A two-dimensional donor in a lens-shaped cavity and an electric field

Hard parabolas keep an electron to r + z < 2 and r − z < 4, with H = −½∇² − 1/r − z, in effective atomic units. Enclose E, the lowest level that is even in y, in the continuum (y, z) plane.

Bounds are rounded outwards (lower ones down, upper ones up), as are the least and greatest ratios before they are added. Gaps come from the printed numbers.

The cavity runs from z = −2 to 1, so the free atom gives E ≥ −2 − 1.

With ξ = r + z, η = r − z and ψ = f(ξ)g(η), r(H − ε)ψ/ψ = α(ξ) + β(η) − 1, where
  αf = −ξf″ − ½f′ + (−0.25ξ² − ½εξ)f,
  βg = −ηg″ − ½g′ + (0.25η² − ½εη)g.
For positive f and g that vanish at the wall, min α + min β ≥ 1 proves E ≥ ε, and max α + max β ≤ 1 proves E ≤ ε, since (H − ε)ψ/ψ then has one sign (Barta). Put ξ = 2t in f and η = 4t in g, with derivatives in t from now on. When a quotient's numerator and denominator are expanded in t^j(1 − t)^(n − j), it is a weighted mean of the ratios of their coefficients.

At ε = −2.3:
  αf = −½t f″ − 0.25f′ + (2.3t − t²)f, and a finite α needs f″(1) = −½f′(1),
  f = (1 − t)(31 − 33t + 27t² − 11t³ + 2t⁴) = 31 − 64t + 60t² − 38t³ + 13t⁴ − 2t⁵,
  α = (16 − 2.7t − 38.4t² + 72.6t³ − 52.3t⁴ + 15.6t⁵ − 2t⁶)/(31 − 33t + 27t² − 11t³ + 2t⁴),
  with ratios 16/31 ≈ 0.5161, 93.3/153 ≈ 0.6098, 188.1/327 ≈ 0.5752, 212/387 ≈ 0.5478, 148.1/266 ≈ 0.5568, 57.7/100 ≈ 0.5770, 8.8/16 ≈ 0.5500.
  βg = −0.25t g″ − 0.125g′ + (4.6t + 4t²)g, and a finite β needs g″(1) = −½g′(1),
  g = (1 − t)(58 − 169t + 208t² − 124t³ + 31t⁴) = 58 − 227t + 377t² − 332t³ + 155t⁴ − 31t⁵,
  β = (28.375 + 12.425t − 177.275t² + 106.425t³ + 261.6t⁴ − 353.4t⁵ + 124t⁶)/(58 − 169t + 208t² − 124t³ + 31t⁴),
  with ratios 28.375/58 ≈ 0.4892, 182.675/179 ≈ 1.0205, 310.475/233 ≈ 1.3325, 89.075/178 ≈ 0.5004, 67.1/87 ≈ 0.7713, 12.35/25 ≈ 0.4940, 2.15/4 ≈ 0.5375.
Since 0.516 + 0.489 > 1, E ≥ −2.3.

At ε = −1.3:
  αf = −½t f″ − 0.25f′ + (1.3t − t²)f,
  f = (1 − t)(13 − 10t + 7t² − 2t³) = 13 − 23t + 17t² − 9t³ + 2t⁴,
  α = (5.75 − 2.85t − 12t² + 19.1t³ − 9.6t⁴ + 2t⁵)/(13 − 10t + 7t² − 2t³),
  with ratios 5.75/13 ≈ 0.4423, 25.9/55 ≈ 0.4709, 34.1/97 ≈ 0.3515, 23.5/89 ≈ 0.2640, 9.95/42 ≈ 0.2369, 2.4/8 ≈ 0.3000.
  βg = −0.25t g″ − 0.125g′ + (2.6t + 4t²)g,
  g = (1 − t)(39 − 106t + 131t² − 88t³ + 35t⁴ − 9t⁵ + 2t⁶) = 39 − 145t + 237t² − 219t³ + 123t⁴ − 44t⁵ + 11t⁶ − 2t⁷,
  β = (18.125 − 58.225t + 131.4t² − 262.9t³ + 363.2t⁴ − 283.75t⁵ + 116.6t⁶ − 30.8t⁷ + 8t⁸)/(39 − 106t + 131t² − 88t³ + 35t⁴ − 9t⁵ + 2t⁶),
  with ratios 18.125/39 ≈ 0.4647, 86.775/206 ≈ 0.4212, 231.325/481 ≈ 0.4809, 317.775/656 ≈ 0.4844, 250.575/580 ≈ 0.4320, 145.175/345 ≈ 0.4208, 71.325/136 ≈ 0.5244, 15.275/33 ≈ 0.4629, 1.65/4 ≈ 0.4125.
Since 0.471 + 0.525 < 1, E ≤ −1.3.

Polynomials fitted to flatten α and β do better, and are checked exactly. Numerical solutions guide the fits and each ε. The ranges are taken at ε ≈ E, and gaps are relative to the free level's binding 2. Degrees 2, 3 and 4 gave no enclosure.
degree | range of α | range of β | lower | upper | relative gap | seconds
6 | 0.0017 | 0.026 | −1.86 | −1.71 | 0.075 | 0.2
8 | 2.1e-5 | 7.3e-4 | −1.7779 | −1.7743 | 0.0018 | 0.2
11 | 1.2e-8 | 1.4e-6 | −1.7760622 | −1.7760555 | 3.4e-6 | 0.2
15 | 2.3e-13 | 1.2e-9 | −1.7760588493 | −1.7760588438 | 2.8e-9 | 0.3
α and β approach the separation constants 0.4850 and 0.5150 (uncertified).

Varying the coefficient of z:
coefficient of z | lower | upper
1 | −1.9660 | −1.9659
0 | −1.8312 | −1.8311
−1 | −1.7761 | −1.7760
−2 | −1.7745 | −1.7744
E is concave in that coefficient, so at −1 the chords give −0.056 ≤ ⟨z⟩ ≤ −0.001.